Replacing the long-range repulsion in a C₁₁H₁₁ radical with one square by a short-range lower bound

The molecule is C₁₁H₁₁, with the SMILES [CH2]C1=CC(=C)C1=C(C=C)C=C. Its 11 carbons, numbered in that order, have one π orbital each, and the 11 bonds are 1–2–3–4–5, 6–7–8–9, 10–11, 2–6, 4–6 and 7–10. The Hamiltonian is H = −t Σ hᵢⱼ + U Σ nᵢ↑nᵢ↓ + Σ Vᵢⱼ(nᵢ − 1)(nⱼ − 1), where hᵢⱼ = Σσ (c†ᵢσ cⱼσ + h.c.) hops along a bond. Here t = 2.4 eV and U = 11.13 eV. The geometry is idealized as flat, with bonds of 1.4 Å, regular rings, radial bonds from the rings and 120° angles in the chains; 2–6–7–8, 6–7–8–9 and 6–7–10–11 are trans. The last sum has each pair of atoms once. At r Å apart, Vᵢⱼ is the Mataga–Nishimoto form U/(1 + Ur/14.4) rounded to 0.01 eV, which at the shortest distances gives 5.35 eV at 1.40 Å, 4.40 eV at 1.98 Å and 3.87 eV at 2.425 Å.

E₀ is the lowest energy of this finite Pariser–Parr–Pople model with 11 π electrons. How much of the repulsion can a short-range model keep, while staying below it as an operator?

Bounds are rounded outwards (lower ones down, upper ones up), and the uniform repulsion W is rounded down. Errors come from the printed numbers.

Up to one-body terms the repulsion is ½Σᵢⱼ Vᵢⱼnᵢnⱼ, with Vᵢᵢ = U. Some of its rows are:
atom 1: 11.13, 5.35, 3.71, 3.08, 2.37, 3.71, 3.08, 2.38, 2.04, 3.13, 2.43
atom 2: 5.35, 11.13, 5.35, 4.40, 3.08, 5.35, 3.71, 2.83, 2.29, 3.28, 2.49
atom 3: 3.71, 5.35, 11.13, 5.35, 3.71, 4.40, 3.08, 2.59, 2.09, 2.59, 2.09
atom 6: 3.71, 5.35, 4.40, 5.35, 3.71, 11.13, 5.35, 3.87, 2.88, 3.87, 2.88
atom 7: 3.08, 3.71, 3.08, 3.71, 3.08, 5.35, 11.13, 5.35, 3.87, 5.35, 3.87
atom 8: 2.38, 2.83, 2.59, 3.28, 3.13, 3.87, 5.35, 11.13, 5.35, 3.87, 3.52

Put xᵢ = nᵢ − 1, so that Σxᵢ = 0; all eigenvalues below are on such neutral vectors. If V − W is positive semidefinite on them, dropping ½x·(V − W)x can only lower the energy. This is Onsager's argument, and it leaves the repulsion W and a one-body potential. The simpler model's ground state, tried in the full H, also gives an upper bound. A uniform on-site W can be as large as V's least eigenvalue, 4.483 eV, whose charge pattern is (0.11, −0.41, 0.26, −0.41, 0.11, 0.54, −0.45, 0.19, −0.07, 0.19, −0.07). With W = 4.48 eV, the dropped term's mean in H's numerical ground state is spread over V's eigenvectors as follows.

eigenvalue v | ⟨x²⟩ along it | ½(v − 4.48)⟨x²⟩
4.483 | 0.5238 | 0.001
4.869 | 0.4570 | 0.089
5.257 | 0.4434 | 0.172
5.410 | 0.4795 | 0.223
5.924 | 0.3802 | 0.275
7.039 | 0.2581 | 0.330
8.321 | 0.2204 | 0.423
8.580 | 0.0714 | 0.146
10.763 | 0.0961 | 0.302
15.237 | 0.0545 | 0.293

A small semidefinite program then chooses, for each of three ranges, a W that is positive semidefinite on neutral vectors and makes that mean nearly least, and V − W ⪰ 0 is checked exactly after rounding. The table has one entry of each symmetry class where some W isn't 0.

atom or pair | V | W on-site | W up to one bond | W up to two bonds
1 | 11.13 | 6.96 | 7.51 | 8.09
2 | 11.13 | 3.60 | 6.17 | 7.04
3 | 11.13 | 5.99 | 6.00 | 8.34
6 | 11.13 | 4.79 | 6.02 | 7.96
7 | 11.13 | 4.15 | 6.20 | 7.28
8 | 11.13 | 4.75 | 6.74 | 6.92
9 | 11.13 | 5.84 | 7.01 | 6.97
1–2 | 5.35 | 0 | 1.46 | 1.87
2–3 | 5.35 | 0 | 0.69 | 2.08
2–6 | 5.35 | 0 | 0.69 | 1.99
6–7 | 5.35 | 0 | 0.88 | 1.89
7–8 | 5.35 | 0 | 0.91 | 1.68
8–9 | 5.35 | 0 | 1.51 | 1.38
1–3 | 3.71 | 0 | 0 | 1.05
1–6 | 3.71 | 0 | 0 | 0.84
2–4 | 4.40 | 0 | 0 | 0.59
2–7 | 3.71 | 0 | 0 | 0.21
3–6 | 4.40 | 0 | 0 | 1.54
6–8 | 3.87 | 0 | 0 | 0.65
7–9 | 3.87 | 0 | 0 | 0.38
8–10 | 3.87 | 0 | 0 | 0.52

Each interacting model's energy is certified by Barta's inequality in Lieb's cone of spin-reflection-positive states, in about 0.9 s. The best determinant found gives −16.852 eV, which is 2.102 eV above the last row's upper bound. Errors are measured from that bound, as shares of this correlation energy.

W | largest eigenvalue of V − W | dropped term's mean in H's state | Σ⟨nᵢ↑nᵢ↓⟩ in the simpler model | E₀ ≥ | E₀ ≤ | lower bound's error
none (Hartree) | 15.24 | 8.939 | 2.67 | −31.491 | −14.896 | 596%
uniform on-site | 10.76 | 2.254 | 1.79 | −21.539 | −18.550 | 123%
on-site | 10.16 | 1.466 | 1.66 | −20.606 | −18.730 | 79%
up to one bond | 6.92 | 0.704 | 1.59 | −19.706 | −18.901 | 36%
up to two bonds | 4.57 | 0.316 | 1.53 | −19.284 | −18.941 | 16%
all of V | 0.00 | 0.000 | 1.49 | −18.955 | −18.954 | –

Cutting V off in the fluctuations x, while keeping the one-body potential, isn't safe. Taking U alone or U and the bonds' Vᵢⱼ as W leaves least eigenvalues of −6.65 and −7.95 eV in V − W, and gives energies of about −13.067 and −19.161 eV, the first of which is above E₀.